Ground state of 20 particles with the Yukawa repulsion exp(−r)/r on a sphere under gravity

20 identical classical particles lie on the sphere ρ² + z² = 1, each with the energy U = 10(1 + z) (ρ is the distance from the z axis). Each of the 190 pairs adds v = exp(−r)/r, with r the straight-line distance. Enclose the lowest energy E₀ over all configurations.

Bounds are rounded outwards (lower ones down, upper ones up). Gaps come from the printed bounds, and shares of the gap are rounded so that they add up.

The tangent in r² at r = 1.45 gives v ≥ 0.35994 − 0.094256r² (rounded outwards). All points lie in a ball of squared radius 1, so Σ_pairs r² ≤ 400, while U ≥ 0, and E₀ ≥ 30.

The best of 600 numerical descents (point group Cs), with its particles grouped by place on the meridian, and with distances and energies from the unrounded positions:
particles | ρ | z | azimuths φ (°) | nearest r | ΣU | Σv within
8 | 0.92 to 0.93 | −0.4 to −0.36 | 0 40 81 121 172 212 254 294 | 0.52 to 0.55 | 49.6921 | 8.7859
1 | 0.843 | −0.538 | 327 | 0.501 | 4.6244 | 0
1 | 0.733 | −0.68 | 147 | 0.486 | 3.2023 | 0
6 | 0.62 to 0.65 | −0.78 to −0.76 | 12 59 103 191 235 281 | 0.46 to 0.48 | 13.8609 | 8.4286
1 | 0.477 | −0.879 | 327 | 0.476 | 1.2085 | 0
3 | 0.25 to 0.33 | −0.97 to −0.95 | 43 147 251 | 0.454 | 1.1575 | 4.1041
Pairs between rows add 71.2462. The total, verified and rounded up, gives E₀ ≤ 166.32.

Let K(x, x′) = Σ_m K_m(s, s′) cos m(φ − φ′), s being the place on the meridian. If each K_m is a positive semidefinite form in a few functions of s, then Σ_ij K, with i = j included, is a sum of squares. Subtracting it and sharing the one-body terms among the pairs gives E₀ ≥ 190 min [v − 2K(x, x′) + W(x) + W(x′)] with W = [U − K(x, x)]/19. With functions adapted to the trial configuration above, a semidefinite program picks K at sampled positions, and the minimum is then bounded rigorously on small cells that cover all positions. Its dual, the relaxed optimum, is a pair distribution that no configuration need have. The table gives its (uncertified) particle count and mean z in zones cut midway between the rows above, omitting zones with under 0.01 and merging neighbours whose means nearly coincide. Gaps are relative to 20a|v′(a)| = 38.0, with a = 0.482 the median nearest distance.
functions for m = 0, 1, … | relaxed optimum | lower bound | gap | seconds
5 3 1 | 2.95 at −0.35, 2.46 at −0.52, 4.11 at −0.68, 5.57 at −0.78, 3.77 at −0.86, 1.14 at −0.98 | 144.8 | 57% | 6.6
6 4 3 1 1 | 3.57 at −0.22, 0.01 at −0.57, 14.08 at −0.73, 0.1 at −0.89, 2.24 at −0.98 | 155.9 | 27% | 7.8
8 6 5 4 3 1 1 | 3.27 at −0.27, 5.29 at −0.53, 4.02 at −0.67, 1.56 at −0.77, 3.18 at −0.88, 2.68 at −0.95 | 163.92 | 6.3% | 7.9
11 9 8 7 5 5 4 2 1 | 8.65 at −0.4, 0.41 at −0.52, 0.42 at −0.7, 6.88 at −0.77, 0.29 at −0.86, 3.35 at −0.96 | 165.91 | 1.1% | 22
13 12 11 10 9 8 7 6 5 4 2 2 1 | 8.62 at −0.39, 0.49 at −0.53, 0.33 at −0.67, 7.08 at −0.77, 0.33 at −0.85, 3.15 at −0.96 | 166.09 | 0.61% | 36

A harmonic costs nothing on a thin ring where its own sum vanishes. On the trial's largest row, the unrounded angles give Σ_ij cos m(φ − φ′) = 0.15, 0.85, 0.18, 1.71, 0.16, 2.6, 0.48, 27.99, 20.22, 16.71, 0.05, 3.04 for m = 1 to 12. Of the best kernel's gap of 0.23 (with shares from unrounded values), 9% is the trial's Σ_ij K, led by m = 1 (3%). Passing from sampled positions to whole cells loses 57%, and the rest is pairs above the minimum.

The number n of particles with z > cos(3π/4) ≈ −0.707 is 10 in the trial and 9.30 in the best kernel's relaxed optimum. Adding up the table's zones by their means would give 9.44, but the cut runs through a zone. Once n is fixed, pairs with two, one or no particles there can have separate minima. For n = 10 a new kernel gives 45 × 0.87467 + 100 × 0.87425 + 45 × 0.87375 ≥ 166.10. One more kernel is made for n = 0 to 9 together and one for n = 11 to 20 together (62 s in all), and each n takes the best bound from any kernel, the earlier ones included:
n | E, at least
0 | 166.21
1 | 166.20
2 | 166.19
3 | 166.18
4 | 166.17
5 | 166.16
6 | 166.15
7 | 166.14
8 | 166.13
9 | 166.12
10 to 11 | 166.11
12 | 166.12
13 | 166.13
14 | 166.15
15 | 166.16
16 | 166.17
17 | 166.18
18 | 166.20
19 | 166.21
20 | 166.22
No value of n is ruled out. In all, 166.11 ≤ E₀ ≤ 166.32, a gap of 0.55% against the tangent's 359%.